Lower bounds from spin-reflection positivity for a 12-site piece of the triangular lattice in the attractive Hubbard model

The sites, with one orbital each, lie on a triangular grid:

             1
   2       3   4
 5   6   7   8
       9  10  11
            12

The 20 nearest-neighbour bonds are 3–4, 5–6–7–8, 9–10–11–12, 1–3, 1–4, 2–5, 2–6, 3–7, 3–8, 4–8, 6–9, 7–9, 7–10, 8–10, 8–11 and 10–12. The Hamiltonian is H = −t Σ hᵢⱼ + U Σ nᵢ↑nᵢ↓, where hᵢⱼ = Σσ (c†ᵢσ cⱼσ + h.c.) hops along a bond. Here t = 1 and U = −3, so energies are in units of t.

E(N) is the lowest energy of this finite lattice model with N electrons. We certify E(6) and its even neighbours.

Bounds are rounded outwards (lower ones down, upper ones up), unless marked ≈. Differences and percentages come from the printed numbers, and errors marked < are rounded up.

Every multiplet of 6 electrons has a state with three of each spin. Its amplitudes form a 220×220 matrix W, indexed by the up and down occupations a and b. H acts as L(W) = TW + WT + D∘W, where T is the one-body operator for three spinless fermions, ∘ multiplies entries and D(a, b) = −3a·b. So D is minus a Gram matrix.

Replacing a Hermitian W by |W| can't raise that term and changes no other, so some lowest state has W₀ ⪰ 0 (Lieb). If W ≻ 0 and L(W) ⪰ eW, then E(6) tr(W₀W) = tr(W₀L(W)) ≥ e tr(W₀W). This matrix form of Barta's bound needs only 220×220 factorizations for 48,400 amplitudes. The one-electron levels are −3.852, −2.345, −2.022, −1.015, −0.105, 0.617, 1 (three times), 1.510, 2.060 and 2.151. W = 1 has L(W) = 2T − 9, so the lowest three give e ≈ 2×(−8.219) − 9 = −25.438. The best determinant found gives −18.93541 and a converged Lanczos vector −19.67071. Errors below are measured from the latter, as shares of the correlation energy between the two, 0.73530.

The matrix exp(−βT) is a number-projected BCS state, and multiplying its entries by exp(−gD), a Gutzwiller factor, keeps it positive. With tr W² = 1 and δ = 10⁻⁷ added to the diagonal, the largest e and the Rayleigh quotient bracket E(6) (a dash is below −100):

β | g = 0 | g = 0.05 | g = 0.1 | g = 0.2 | g = 0.3
0.3 | [−21.2, −16.6] | [−21.5, −16.1] | [−21.8, −15.4] | [−22.4, −14.1] | [−23.0, −13.0]
0.5 | [−31, −18.4] | [−20.43, −18.2] | [−20.8, −17.8] | [−21.4, −16.6] | [−22.0, −15.2]
0.7 | [−92, −18.95] | [−24.8, −19.01] | [−20.19, −18.87] | [−20.8, −18.0] | [−21.4, −16.6]
1.5 | [–, −18.93] | [−52, −19.33] | [−26.9, −19.54] | [−21.5, −19.38] | [−21.2, −18.4]
3 | [–, −18.84] | [−65, −19.26] | [−53, −19.51] | [−53, −19.45] | [−51, −18.6]
10 | [–, −18.82] | [–, −19.23] | [–, −19.49] | [–, −19.44] | [–, −18.6]

The best lower bound here, at β = 0.7 and g = 0.1, errs by 71%, and the best upper bound, at β = 1.5 and g = 0.1, by 18%. The latter state's own lower bound is worse than that of W = 1. Lanczos vectors grown from W = 1 needn't be positive, so δ is tuned for their lower bounds.

steps | least eigenvalue of W | δ | E(6) ≥ | error | E(6) ≤ | error
4 | −0.03 | 0.1 | −21.22 | 211% | −18.076 | 217%
8 | −0.01 | 0.1 | −20.98 | 178% | −19.569 | 14%
12 | −0.003 | 0.03 | −21.64 | 268% | −19.6682 | 0.34%
16 | −4×10⁻⁵ | 0.001 | −19.82 | 20% | −19.67066 | 0.0068%
24 | 2×10⁻⁶ | 3×10⁻⁵ | −19.688 | 2.4% | −19.67071 | <0.002%

After 68 Lanczos steps, W's eigenvalues begin 0.929, 0.168, 0.146, 0.133 and 0.119. With δ = 10⁻⁷ it proves −19.67073 ≤ E(6) ≤ −19.67071, in 0.1 s. Other sectors go the same way.

N | size of W | free electrons | E(N) ≥ | E(N) ≤ | E(N) − E(N − 2)
2 | 12 | −7.704 | −8.3036 | −8.3035 | –
4 | 66 | −12.394 | −14.1574 | −14.1573 | [−5.8539, −5.8537]
6 | 220 | −16.438 | −19.6708 | −19.6707 | [−5.5135, −5.5133]
8 | 495 | −18.468 | −23.7626 | −23.7625 | [−4.0919, −4.0917]
10 | 792 | −18.678 | −26.6657 | −26.6656 | [−2.9032, −2.9030]

So at N = 6 the next pair costs 1.4214 to 1.4218 more than the last, against 2.014 for free electrons.